Relaxation rate of a kinetically constrained spin chain

In equilibrium the sites of an infinite chain independently hold 0 or 1, with probabilities 2/3 and 1/3. Site i is redrawn at rate 1 in the surroundings 0·1 and at rate 2 in the surroundings 0·0, 1·1 (the dot is site i), and is frozen otherwise. Bound the generator's gap Δ.

All bounds are rounded outwards (lower ones down, upper ones up). The percentage width comes from the printed bounds, as does the percentage after “at least”, which is rounded down.

Minus the generator is H = Σhᵢ, where hᵢ = g(1 − average over site i), and the rate g depends on the context, which is written with a dot for that site. A site with 1 on its right is always mobile, so that string can spread to free any site, and only constants are invariant.

On 2 free sites (in parentheses) between fixed ones, the nonzero blocks of H are
0(00,01,10,11)0: [[4,−2,−2,0], [−4,5,0,−1], [−4,0,4,0], [0,−2,0,2]]/3, characteristic polynomial x(9x³ − 45x² + 64x − 24), eigenvalues 0, 0.593, 1.61, 2.80
0(00,01,10,11)1: [[3,−1,−2,0], [−2,3,0,−1], [−4,0,6,−2], [0,−2,−4,6]]/3, characteristic polynomial x(9x³ − 54x² + 97x − 54), eigenvalues 0, 1.17, 1.57, 3.26
1(00,01,11)0: [[2,−2,0], [−4,6,−2], [0,−4,4]]/3, characteristic polynomial x(9x² − 36x + 28), eigenvalues 0, (6 − 2√2)/3, (6 + 2√2)/3
1(00,01,10,11)1: [[1,−1,0,0], [−2,4,0,−2], [0,0,2,−2], [0,−4,−4,8]]/3, characteristic polynomial x(9x³ − 45x² + 52x − 12), eigenvalues 0, 0.308, 1.26, 3.43

On 3 free sites, the slowest blocks of H are
1(000,001,010,011,100,101,110,111)0: [[4,−2,−2,0,0,0,0,0], [−4,5,0,−1,0,0,0,0], [−4,0,6,0,0,0,−2,0], [0,−2,0,4,0,0,0,−2], [0,0,0,0,2,−2,0,0], [0,0,0,0,−4,6,0,−2], [0,0,−4,0,0,0,4,0], [0,0,0,−4,0,−4,0,8]]/3, characteristic polynomial x(3x − 2)(x − 2)(27x⁵ − 279x⁴ + 1032x³ − 1604x² + 896x − 64), eigenvalues 0, 0.0832, 2/3, 1.04, 2, …
1(000,001,010,011,100,101,110,111)1: [[3,−1,−2,0,0,0,0,0], [−2,3,0,−1,0,0,0,0], [−4,0,8,−2,0,0,−2,0], [0,−2,−4,8,0,0,0,−2], [0,0,0,0,1,−1,0,0], [0,0,0,0,−2,4,0,−2], [0,0,−4,0,0,0,6,−2], [0,0,0,−4,0,−4,−4,12]]/3, characteristic polynomial x(81x⁷ − 1215x⁶ + 7083x⁵ − 20619x⁴ + 31954x³ − 25684x² + 9224x − 832), eigenvalues 0, 0.131, 0.934, 1.20, 1.55, …

A short certificate, checked exactly, is M = 0.1{h₁,h₂} + 0.5{h₂,h₃} + 0.4{h₃,h₄} + 0.4{h₁,h₃} + 0.6{h₂,h₄} + {h₁,h₄} + ΣᵢΣ_P aᵢ(P) g(P) Pᵢ ≥ 0, where h = Σg(P) P, with one projector P for each context:
context | g | a₁, a₂, a₃, a₄ | g − Σa
0·0 | 2 | 0.03, 0.35, 0.8, 0.48 | 0.34
0·1 | 1 | 0.02, 0.35, 0.33, −0.04 | 0.34
1·1 | 2 | 0.13, 0.8, 0.55, 0.18 | 0.34
The anticommutators have total weight 1 at each distance up to 3, as in H², and farther terms commute and have products ≥ 0. So the translates of M add up to at most H² − 0.34H, and Δ ≥ 0.34.

Upper bounds. A test function Σₓe^(ikx)uₓ gives Δ ≤ f/S, its Dirichlet form over its variance, per site. Below, [w] is 1 where the string w occurs and 0 elsewhere. For u = [110] at k = π, f sums probability × rate × |change|² over one direction of each move that contributes: 0(1→0)10 4/81 × 2/3 × 1; 01(1→0)10 4/243 × 4/3 × 1; 11(1→0)11 1/243 × 4/3 × 1. S is the Fourier sum of the covariances at all distances, and both come from unrounded values. The best few distinct bounds from each length of string, with k the best multiple of π/2 or π/3 for each u:
u | mean | covariance at distance 0, 1, … | k | S | f | Δ ≤
[0] | 2/3 | 2/9 | 0 | 2/9 | 8/27 | 4/3
[00] | 4/9 | 20/81, 8/81 | π | 4/81 | 4/81 | 1
[10] | 2/9 | 14/81, −4/81 | π | 22/81 | 20/81 | 10/11
[100] | 4/27 | 92/729, −16/729, −16/729 | π | 92/729 | 92/729 | 1
[110] | 2/27 | 50/729, −4/729, −4/729 | π | 50/729 | 44/729 | 22/25
[0110] | 4/81 | 308/6561, −16/6561, −16/6561, 8/6561 | π/2 | 340/6561 | 16/243 | 108/85
[00110] | 8/243 | 0.0318, −64/59049, −64/59049, −64/59049, … | π | 2072/59049 | 40/729 | 405/259
[001100] | 16/729 | 0.0215, −0.000482, −0.000482, −0.000482, … | π | 0.0232 | 0.0437 | 1.89
Optimizing u on 2, 3, 7, 9 sites (2, 4, 64, 256 parameters, 0.4 s) gives Δ ≤ 0.667, 0.472, 0.448494, 0.448485 at k = π.

Lower bounds. Let εₘ be the least nonzero level of m consecutive terms with the worst fixed boundary. Terms more than 1 apart commute, so their products are ≥ 0, and ‖h‖ ≤ 2. Squaring the block and adding its translates, as Knabe did, then gives Δ ≥ (mεₘ − 2)/(m − 1), which no length below makes positive. More flexibly, a semidefinite program makes Σᵢⱼhᵢhⱼ/(m − |i − j|) − γΣhᵢ/m + Y⊗1 − 1⊗Y ≥ 0 on the block, where Y acts on the excited states of m − 1 terms, within each class of strings that they connect. Over all translates Y cancels and only distant products are missing, so H² ≥ γH and Δ ≥ γ.
m | largest matrix | εₘ ≥ | that boundary | unknowns in Y | γ | seconds
2 | 4 | 0.3076 | 1…1 | 3 | fails (≈ −0.93) | 0.01
3 | 8 | 0.0831 | 1…0 | 21 | 0.116 | 0.03
4 | 16 | 0.0986 | 1…0 | 112 | 0.435 | 0.03
5 | 32 | 0.1037 | 1…0 | 480 | 0.4463 | 0.1
6 | 64 | 0.1046 | 1…0 | 1984 | 0.44819 | 3
7 | 128 | 0.1047 | 1…0 | 8064 | 0.448448 | 91
8 | 256 | 0.1048 | 1…0 | – | not run | 0.1

What mattered at m = 6. Each version of that inequality is limited by a worst block state (uncertified), whose products at distance 0, 1, … add up to about the best γ, in units of its energy. With Y = 0 it has 24, 50, 23, 3, <1, ≈0% of its energy on successive terms, whereas Y forces equal shares.
version | % of its energy in the leading contexts | products by distance | γ
Y = 0 | 1·1: 71, 0·1: 21, 0·0: 8 | 1.796, −2.137, 0.130, 0.020, 0.001, ≈0 | none
no products beyond distance 1 | 0·0: 50, 0·1: 35, 1·1: 15 | 1.650, −1.440 | 0.209
full | 0·0: 48, 0·1: 39, 1·1: 13 | 1.612, −1.357, 0.151, 0.039, 0.002, 0.001 | 0.44819

So 0.448448 ≤ Δ ≤ 0.448485, a width of 0.0082% of the upper bound. The level ε₈ ≤ 0.1049, with 23, 50, 23, 3, 1, <1, ≈0, ≈0% of its energy on successive terms, lies at least 76% below Δ: the ends put it inside the bulk gap.